The order of the low levels of LiHe₂H⁶⁺ (triangle with a tail, R = 1.25 bohr)

Two electrons move in the continuum around fixed nuclei: He(1), He(2) and H form an equilateral triangle of side R, and Li is a distance R beyond H, on the line from the triangle's centre, where R = 1.25. In atomic units Ĥ = h₁ + h₂ + 1/r₁₂, with h = −∇²/2 − 2/r_He(1) − 2/r_He(2) − 1/r_H − 3/r_Li. Energies omit the nuclear repulsion, 2·2/1.25 + 3/1.25 + 4/1.25 + 2·6/2.415 ≈ 13.769. The point group is C2v, with He(1) at (0, 0.63, −1.01), He(2) at (0, −0.63, −1.01), H at (0, 0, 0.07) and Li at (0, 0, 1.32). Levels are numbered 1¹A₁, 2¹A₁, … in each sector. How much of their order can be proved?

Bounds are rounded outwards (lower ones down, upper ones up). Gaps come from the printed numbers.

The states of h below −1.47 are counted by the eigenvalues above 1 of its Birman–Schwinger kernel. Expanding that in 2024 Sturmians, with a bound on the rest, shows that eigenvalue number 29 is at most 0.989, so there are only 28: 13×a₁ + 6×b₂ + 6×b₁ + 3×a₂. Gaussian orbitals |i⟩ approximate those, and 2×b₂ + 5×a₁ + 3×b₁ + a₂ more allow for correlation. Bounds on their residuals prove h ≥ Σ eᵢ|i⟩⟨i| − 1.47(1 − P), where P projects on all 39. These are the main ones used below, with their radius about the centre of charge, their mean inverse distance from each kind of centre (which shows where they sit) and their e:

orbital | √⟨r²⟩ | ⟨1/r_He(1)⟩ | ⟨1/r_H⟩ | ⟨1/r_Li⟩ | e
1a₁ | 1.35 | 0.45 | 0.90 | 2.85 | −7.047
2a₁ | 1.19 | 1.41 | 1.04 | 0.59 | −6.225
1b₂ | 1.38 | 1.48 | 0.80 | 0.44 | −4.799
3a₁ | 1.20 | 0.87 | 1.45 | 0.91 | −4.442
1b₁ | 1.5 | 0.67 | 0.83 | 0.62 | −3.729
2b₂ | 1.6 | 0.57 | 0.75 | 0.83 | −3.398

Without repulsion a configuration has its bare energy, the sum of its e. A state with an electron outside P is only known to lie above −7.047 − 1.47 = −8.517, a ceiling on every bound from these orbitals. Bazley's projection restores part of the repulsion: by Cauchy–Schwarz, 1/r₁₂ is at least the operator that is (Q r₁₂ Q)⁻¹ on a set Q of configurations and 0 elsewhere, so that replacement lowers every level. Here Q holds all 1521 products, and the true Ĥ in the same space gives upper bounds (21 s). Each gap is relative to the level's distance below the one-electron ion at −7.031.

level | leading configuration (uncertified) | its bare energy | lower | upper | gap
1¹A₁ | 1a₁ 2a₁ 66% | −7.047 − 6.225 = −13.272 | −12.905 | −12.854 | 0.88%
1³A₁ | 1a₁ 2a₁ over 99% | −7.047 − 6.225 = −13.272 | −12.789 | −12.757 | 0.56%
2¹A₁ | (1a₁)² 63% | −7.047 − 7.047 = −14.094 | −12.420 | −12.259 | 3.1%
3¹A₁ | (2a₁)² 96% | −6.225 − 6.225 = −12.450 | −11.449 | −11.367 | 1.9%
1³B₂ | 1a₁ 1b₂ over 99% | −7.047 − 4.799 = −11.846 | −11.399 | −11.360 | 0.90%
1¹B₂ | 1a₁ 1b₂ 99% | −7.047 − 4.799 = −11.846 | −11.394 | −11.354 | 0.93%
2³A₁ | 1a₁ 3a₁ 98% | −7.047 − 4.442 = −11.489 | −10.823 | −10.785 | 1.0%
4¹A₁ | 1a₁ 3a₁ 91% | −7.047 − 4.442 = −11.489 | −10.659 | −10.558 | 2.9%
2³B₂ | 2a₁ 1b₂ 99% | −6.225 − 4.799 = −11.024 | −10.322 | −10.270 | 1.6%
1³B₁ | 1a₁ 1b₁ 95% | −7.047 − 3.729 = −10.776 | −10.228 | −10.205 | 0.72%
1¹B₁ | 1a₁ 1b₁ 92% | −7.047 − 3.729 = −10.776 | −10.206 | −10.179 | 0.86%
3³A₁ | 2a₁ 3a₁ 99% | −6.225 − 4.442 = −10.667 | −10.002 | −9.967 | 1.2%
2¹B₂ | 2a₁ 1b₂ 91% | −6.225 − 4.799 = −11.024 | −9.953 | −9.802 | 5.4%
5¹A₁ | 2a₁ 3a₁ 91% | −6.225 − 4.442 = −10.667 | −9.800 | −9.720 | 3.0%
3³B₂ | 1a₁ 2b₂ 96% | −7.047 − 3.398 = −10.445 | −9.764 | −9.726 | 1.4%
3¹B₂ | 1a₁ 2b₂ 92% | −7.047 − 3.398 = −10.445 | −9.700 | −9.641 | 2.3%

The same calculation puts every other level at −9.618 or above, so exactly 9·1 + 7·3 = 30 states lie lower, counting each level's spin and spatial degeneracy. The proved order is 1¹A₁ < 1³A₁ < 2¹A₁ < {3¹A₁, 1³B₂, 1¹B₂} < 2³A₁ < 4¹A₁ < 2³B₂ < {1³B₁, 1¹B₁} < 3³A₁ < 2¹B₂ < {5¹A₁, 3³B₂} < 3¹B₂, with chains of overlapping enclosures in braces. Repulsion puts 1³A₁ below 2¹A₁, although 1a₁ 2a₁ starts 0.822 above (1a₁)².

Separate Temple–Lehmann bounds with correlated Gaussians narrow 1¹A₁ to [−12.856731, −12.856138], 1³A₁ to [−12.7575628, −12.7575122], 2¹A₁ to [−12.2724, −12.2711], 3¹A₁ to [−11.3766, −11.3741], 1³B₂ to [−11.361478, −11.361305] and 4¹A₁ to [−10.5745, −10.5681]. That also proves that 3¹A₁ lies below 1³B₂.

Where one configuration makes up at least half of both a triplet and a singlet of the same symmetry, the best of these enclosures test Hund's rule. The means are those of the pure configuration in each spin:

configuration | levels | ⟨r₁₂⟩ | ⟨1/r₁₂⟩ | singlet − triplet | lower level
1a₁ 2a₁ | 1³A₁, 1¹A₁ | 2.20, 2.05 | 0.496, 0.641 | [−0.0992188, −0.0985752] | singlet
1a₁ 1b₂ | 1³B₂, 1¹B₂ | 2.34, 2.32 | 0.461, 0.476 | [−0.032695, 0.007478] | undecided
1a₁ 3a₁ | 2³A₁, 4¹A₁ | 1.73, 1.61 | 0.702, 0.937 | [0.2105, 0.2549] | triplet
2a₁ 1b₂ | 2³B₂, 2¹B₂ | 1.55, 1.07 | 0.739, 1.31 | [0.317, 0.520] | triplet
1a₁ 1b₁ | 1³B₁, 1¹B₁ | 1.95, 1.89 | 0.599, 0.663 | [−0.001, 0.049] | undecided
2a₁ 3a₁ | 3³A₁, 5¹A₁ | 1.69, 1.33 | 0.696, 1.01 | [0.167, 0.282] | triplet
1a₁ 2b₂ | 3³B₂, 3¹B₂ | 1.63, 1.52 | 0.739, 0.872 | [0.026, 0.123] | triplet